Quantum Max Cut on a graph with 7 vertices and 10 edges

On 7 qubits, hᵢⱼ = (1 − SWAPᵢⱼ)/2 projects on a singlet. Bound the top eigenvalue λ of Σ hᵢⱼ over the 10 edges 1–2, 1–3, 2–3, 2–4, 3–4, 4–5, 4–6, 4–7, 5–6, 6–7.

Bounds are rounded outwards (lower ones down, upper ones up). Percentages come from the printed bounds, and the share of λ that the matching achieves is rounded down.

Any state's score bounds λ from below. A maximum cut, {1,4,6} | {2,3,5,7}, misses 2–3, 4–6, and scores 8/2 as a product state. Singlets on the matching 1–3, 4–7, 5–6 leave 1/4 on the other edges, and score 3 + 7/4 = 4.75.

From above, a star of d edges has Σh ≤ (d+1)/2, so the positive parts of 2⟨h⟩ − 1 form a fractional matching. Its dual, yᵢ + yⱼ ≥ 1 with y = 1/2 on every vertex, gives λ ≤ (10 + 3.5)/2 = 6.75.

Squares of Hermitian operators are nonnegative, and expand by h² = h and {hᵢⱼ, hᵢₖ} = (hᵢⱼ + hᵢₖ − hⱼₖ)/2.
  (9 − 4(h₂₄ + h₃₄) − 3(h₄₅ + h₄₇) − h₄₆)² = 81 − 34(h₂₄ + h₃₄) − 27(h₄₅ + h₄₇) − 10h₄₆ − 8h₂₃ − 6(h₂₅ + h₂₇ + h₃₅ + h₃₇) − 2(h₂₆ + h₃₆) − 1.5(h₅₆ + h₆₇) − 4.5h₅₇, weight 7
  (5 − 2h₄₆ − 3(h₅₆ + h₆₇))² = 25 − 10h₄₆ − 13.5(h₅₆ + h₆₇) − 3(h₄₅ + h₄₇) − 4.5h₅₇, weight 17
  (3 − 2(h₁₂ + h₁₃ + h₂₃))² = 9 − 6(h₁₂ + h₁₃ + h₂₃), weight 40
The weighted sum is ≥ 0, with constant 7×81 + 17×25 + 40×9 = 1352. Dropping non-edges, each coefficient of −h should reach 240:
  1–2, 1–3: 40×6 = 240
  2–3: 7×8 + 40×6 = 296
  2–4, 3–4: 7×34 = 238, short by 2 each
  4–5, 4–7: 7×27 + 17×3 = 240
  4–6: 7×10 + 17×10 = 240
  5–6, 6–7: 7×1.5 + 17×13.5 = 240
Since h ≤ 1, λ ≤ (1352 + 4)/240 = 5.65.

Diagonalization certifies 5.45160 ≤ λ ≤ 5.45161. Measured from the lower end, the stars are 24% off and these squares 3.6%. At level k of a hierarchy, a semidefinite program finds the best sum of squares of degree-k polynomials in Paulis or swaps:
  Pauli level 1 (12 moments): λ ≤ 7.0001, 28% off
  swap level 1 (53 moments): λ ≤ 5.4683, 0.31% off
  Pauli level 2 (53 moments): λ ≤ 5.45184, 0.0044% off
  swap level 2 (89 moments, 0.6 s): λ ≤ 5.45161, <0.001% off

Uncertified ⟨h⟩ at swap level 1 (in brackets, the top eigenstate), for one edge of each symmetry class: 0.74 (0.74) on 1–2, 0.01 (0.00) on 2–3, 0.65 (0.65) on 2–4, 0.53 (0.53) on 4–5, 0.12 (0.11) on 4–6, 0.75 (0.75) on 5–6.

Total spin 7/2 scores 0. For each lower total spin S, the top eigenvalue, and its bound from swap level 1 with ⟨hS²⟩ = S(S+1)⟨h⟩ imposed:
  S = 5/2, irrep [6,1], dimension 7 − 1 = 6: x/2 ≈ 3.066, where x³ − 10x² + 26x − 14 = 0; bound 3.067
  S = 3/2, irrep [5,2], dimension 21 − 7 = 14: x/2 ≈ 4.417, where x⁴ − 20x³ + 136x² − 364x + 300 = 0; bound 4.502
  S = 1/2, irrep [4,3], dimension 35 − 21 = 14: x/2 ≈ 5.452, where x³ − 26x² + 220x − 604 = 0; bound 5.458
Only S = 1/2 has a bound reaching λ.

By the printed squares alone, the matching achieves 4.75/5.65 ≥ 84.0% of λ.